How low can the lattice energy of rigid-ion Cs₃OF be, over all crystal structures?

Ions are modelled as classical hard spheres with central point charges: Cs⁺ of radius 1.7 Å, O²⁻ of radius 1.4 Å and F⁻ of radius 1.35 Å. Two ions that don't overlap have the energy Z_i Z_j/r, with r in Å, so the unit is e²/(4πε₀ Å), about 14.4 eV. The radii only define a model, which needn't reproduce a real compound. Bound E₀, the infimum of the Ewald energy per formula unit over all periodic arrangements with the composition Cs₃OF, at any density and with any cell.

Bounds are rounded outwards (lower ones down, upper ones up), and the separate crystals' energies up. Gaps come from the printed bounds, as does the final percentage saved, which is rounded up.

Onsager spreads each charge over its ion's surface. By Newton's theorem no pair energy changes, and the total with the self-energies Z²/(2R) is a nonnegative field energy. So E₀ ≥ −(3/1.7 + 4/1.4 + 1/1.35)/2 ≈ −(1.7647 + 2.8571 + 0.7407)/2 ≥ −2.682. Shells of like sign may overlap, since that only lowers their repulsion. So the cations' shells can grow by δ if the anions' shrink by δ. The best δ solves 3/(1.7 + δ)² = 4/(1.4 − δ)² + 1/(1.35 − δ)², and δ = −0.35 gives E₀ ≥ −(3/1.35 + 4/1.75 + 1/1.7)/2 ≈ −(2.2222 + 2.2857 + 0.5882)/2 ≥ −2.549.

The contact distances are Cs–Cs 3.4, Cs–O 3.1, Cs–F 3.05, O–O 2.8, O–F 2.75, F–F 2.7, and the radius ratios are 1.21 and 1.26. Each structure type (or its antitype) below has its free parameters tuned within a range and is shrunk until ions touch. Only the nearest shells are listed.
type | O around Cs | F around Cs | touching, to 0.5% | volume (Å³) | E, at most
ilmenite (c/a = 2.51) | 2 at 3.10, 1 at 5.14 | 2 at 3.05–3.06, 2 at 5.29–5.30 | Cs–O, Cs–F | 177 | −2.1013
tilted perovskite (c/a = 2.5) | 2 at 3.10, 2 at 5.89 | 1 at 3.06, 2 at 4.29 | Cs–O, Cs–F | 199 | −2.0779
cubic perovskite | 2 at 3.10, 8 at 6.93 | 4 at 4.38, 8 at 7.59 | Cs–O | 238 | −1.9963
BaNiO₃ (c/a = 1) | 2 at 3.10, 2 at 6.92 | 2 at 4.39, 2 at 5.22 | Cs–O | 290 | −1.9214
The first is R-3 (hexagonal axes) with a = 7.879 and c/a = 2.51, O at (0, 0, 0.359), F at (0, 0, 0.146), Cs at (0.29, 0.01, 0.251). Separate crystals, Cs₂O (fluorite type, −1.6254) + CsF (CsCl type, −0.5779), give −2.2033, which is lower.
The ilmenite type lies 0.4477 above the better smearing bound. No shells overlap in it, so all of that is field energy.

More generally, replace each pair energy by a smooth h_ij(r) that is no larger beyond contact. If the matrix of Fourier transforms ĥ_ij(k) is positive semidefinite, the sum of h over all pairs and self-pairs is a sum of squares over k, so E₀ ≥ −[3h_CsCs(0) + h_OO(0) + h_FF(0)]/2. A semidefinite program takes h_ij as a Gaussian-smoothed pair energy plus a polynomial in r² times a Gaussian, and interval arithmetic verifies it. Its dual is the relaxed optimum, a set of neighbour shells (uncertified, and counted only above 0.02 neighbours) that no crystal need have. Gaps are relative to the best lattice energy found.
method | O touching Cs | F touching Cs | h_CsCs(0), h_OO(0), h_FF(0) | lower bound | gap | seconds (per Gaussian width)
ionic radii | – | – | 0.5882, 2.8571, 0.7407 | −2.682 | 22% | –
shifted radii | – | – | 0.741, 2.286, 0.588 | −2.549 | 16% | –
degree 3 | 4.12 | 2.16 | 0.641, 2.155, 0.554 | −2.316 | 5.1% | 1.7
degree 7 | 3.86 | 1.98 | 0.65258, 2.07188, 0.53315 | −2.2814 | 3.5% | 3.1
degree 15 | 3.83 | 1.96 | 0.65147, 2.06778, 0.53196 | −2.2771 | 3.3% | 4.1
degree 23 | 3.83 | 1.96 | 0.6515, 2.0674, 0.5319 | −2.2769 | 3.3% | 10
So −2.2769 ≤ E₀ ≤ −2.2033.

nearest shells | relaxed optimum | ilmenite type
Cs around Cs | 9.33 at 3.57, 18.1 at 5.51 | 2 at 3.89, 1 at 4.00
O around Cs | 3.83 at 3.10, 10.4 at 5.88 | 2 at 3.10, 1 at 5.14
F around Cs | 1.96 at 3.05, 5.37 at 5.82 | 2 at 3.05–3.06, 2 at 5.29–5.30
O around O | 8.72 at 4.47, 6.25 at 6.28 | 3 at 4.66, 1 at 5.58
F around O | 5.55 at 4.41, 3.61 at 6.22 | 1 at 4.21, 3 at 5.13
F around F | 0.78 at 4.35, 1.2 at 6.15 | 3 at 4.62, 1 at 5.78
Without the hard cores between like charges, the gap grows by less than a hundredth of itself.

So forming Cs₃OF from the separate crystals above can save at most 3.4% of their lattice energy.